Partition function of an Ising spin glass on a random cubic graph

Spins σ = ±1 on sites a to l have H = −ΣJσσ′ over 18 bonds.
J = 1: bh, cl, dl, fi, fk, ij, jl
J = −1: aj, dk, gi
J = 2: ab, bc, eh, ek
J = −2: ag, ce, dh, fg
Bound ln Z at kT = 2.

Bounds are rounded outwards (lower ones down, upper ones up), and the gaps between them come from the printed numbers.

As a trial state, keep only the tree ab, ag, bc, ce, dh, dl, eh, ek, fg, gi, jl. Correlations multiply along it, with t₁ = tanh(1/2) = 0.4621 and t₂ = tanh(1) = 0.7616, so the other bonds' J⟨σσ⟩ are: aj via bcehdl, −t₁²t₂⁵; bh via ce, −t₂³; cl via ehd, t₁t₂³; dk via he, t₂³; fi via g, t₁t₂; fk via gabce, −t₂⁶; ij via gabcehdl, t₁³t₂⁶. Gibbs–Bogoliubov adds (t₁t₂ + t₁t₂³ − t₂⁶ − t₁²t₂⁵ + t₁³t₂⁶)/T to 12 ln 2 + 8 ln cosh(1) + 3 ln cosh(1/2), so ln Z ≥ 12.311. Retuning the tree's correlations gives 12.526, with bc moving most, to 0.46.

If a random tree contains each bond with probability ρ, then H is the mean of tree models with couplings J/ρ, and convexity bounds ln Z from above. With the two trees
ab, ag, bc, bh, ce, dk, dl, ek, fg, gi, ij
ab, ag, aj, ce, cl, dh, eh, fg, fi, fk, jl
equally likely, ln Z ≤ 12 ln 2 + 9 ln cosh(1) + 2 ln cosh(2) ≤ 14.872. Weighting all spanning trees by Π|J| makes ρ = |J| times the effective resistance: it runs from about 0.47 on gi to about 0.76 on ab. The unrounded values give 14.812.

Any n sites can hold Σρ ≤ n − 1, and within that limit the best ρ evens out |J|/ρ. Taking the densest part each time, and then contracting it, gives the bonds among b, c, d, e, h, k, with Σ|J| = 12 for five tree bonds; then the rest, with Σ|J| = 14 for six tree bonds. So ln Z ≤ 12 ln 2 + 5 ln cosh(6/5) + 6 ln cosh(7/6) ≤ 14.683, whatever the signs.

Splitting Z by the relative signs of some spins merges them into one, which feels the sum of their fields. Each line bounds one branch's ln Z with its own best ρ, after any constant ΣJσσ′/T among the merged spins.
c = h: field 3b − 2d + l; 11 ln 2 + ln cosh(3/2) + 7 ln cosh(15/14) + 2 ln cosh(1) ≤ 12.7722
c = −h: field b + 2d − 4e + l; 11 ln 2 + ln cosh(2) + 2 ln cosh(5/4) + 7 ln cosh(15/14) ≤ 13.6457
c = h = d: field 3b − k + 2l; −1 + 10 ln 2 + ln cosh(3/2) + 6 ln cosh(13/12) + 2 ln cosh(1) ≤ 10.6464
c = h = −d: field 3b + k; 1 + 10 ln 2 + ln cosh(3/2) + 7 ln cosh(1) + ln cosh(1/2) ≤ 11.9435
c = −h = d: field b − 4e − k + 2l; 1 + 10 ln 2 + ln cosh(2) + ln cosh(3/2) + 7 ln cosh(15/14) ≤ 13.5365
c = −h = −d: field b − 4e + k; −1 + 10 ln 2 + ln cosh(2) + ln cosh(3/2) + 6 ln cosh(1) + ln cosh(1/2) ≤ 10.8348
c = h = d = e: field 3b + k + 2l; −1 + 9 ln 2 + ln cosh(3/2) + 6 ln cosh(13/12) + ln cosh(1) ≤ 9.5195
c = h = d = −e: field 3b − 3k + 2l; −1 + 9 ln 2 + 2 ln cosh(3/2) + 6 ln cosh(7/6) ≤ 10.3457
c = h = −d = e: field 3b + 3k; 1 + 9 ln 2 + 2 ln cosh(3/2) + 3 ln cosh(7/6) + 2 ln cosh(1) + ln cosh(1/2) ≤ 11.6352
c = h = −d = −e: field 3b − k; 1 + 9 ln 2 + ln cosh(3/2) + 6 ln cosh(1) + ln cosh(1/2) ≤ 10.8166
c = −h = d = e: field b + k + 2l; −1 + 9 ln 2 + 8 ln cosh(1) ≤ 8.7086
c = −h = d = −e: field b − 3k + 2l; 3 + 9 ln 2 + ln cosh(3/2) + 7 ln cosh(15/14) ≤ 13.5183
c = −h = −d = e: field b + 3k; −3 + 9 ln 2 + ln cosh(3/2) + 6 ln cosh(1) + ln cosh(1/2) ≤ 6.8166
c = −h = −d = −e: field b − k; 1 + 9 ln 2 + 5 ln cosh(1) + 2 ln cosh(3/4) + ln cosh(1/2) ≤ 10.0439
The table sums Z over these branches and those of further splits, giving each its own retuned tree for the lower bound. The spins are picked greedily for the upper bound, in an untimed search. Gaps are relative to ln Z − 12 ln 2, which by enumeration is 4.625.
spins merged | ln Z ≥ | ln Z ≤ | gap | time
ch | 12.707 | 13.995 | 28% | 0.09 s
chd | 12.735 | 13.819 | 23% | 0.2 s
chde | 12.742 | 13.796 | 23% | 0.3 s
chdek | 12.753 | 13.803 | 23% | 0.6 s
chdekl | 12.758 | 13.866 | 24% | 1 s
chdekla | 12.874 | 13.573 | 15% | 2 s
chdeklai | 12.933 | 13.084 | 3.3% | 1 s

Of one ring of 3 bonds, none is frustrated; of three rings of 4 bonds, agij and bceh are frustrated. Enumeration gives the levels −20 (×4), −18 (×14), −16 (×28), −14 (×44), … and ln Z = 12.943. Bethe's choice ρ = 1 gives 12.989. At other temperatures, without branching, ln Z is bounded as follows.
T | tree ≥ | exact | reweighted ≤
8 | 8.59 | 8.65 | 8.80
4 | 9.41 | 9.61 | 10.14
1 | 21.59 | 21.88 | 26.80
1/2 | 41.40 | 41.45 | 52.70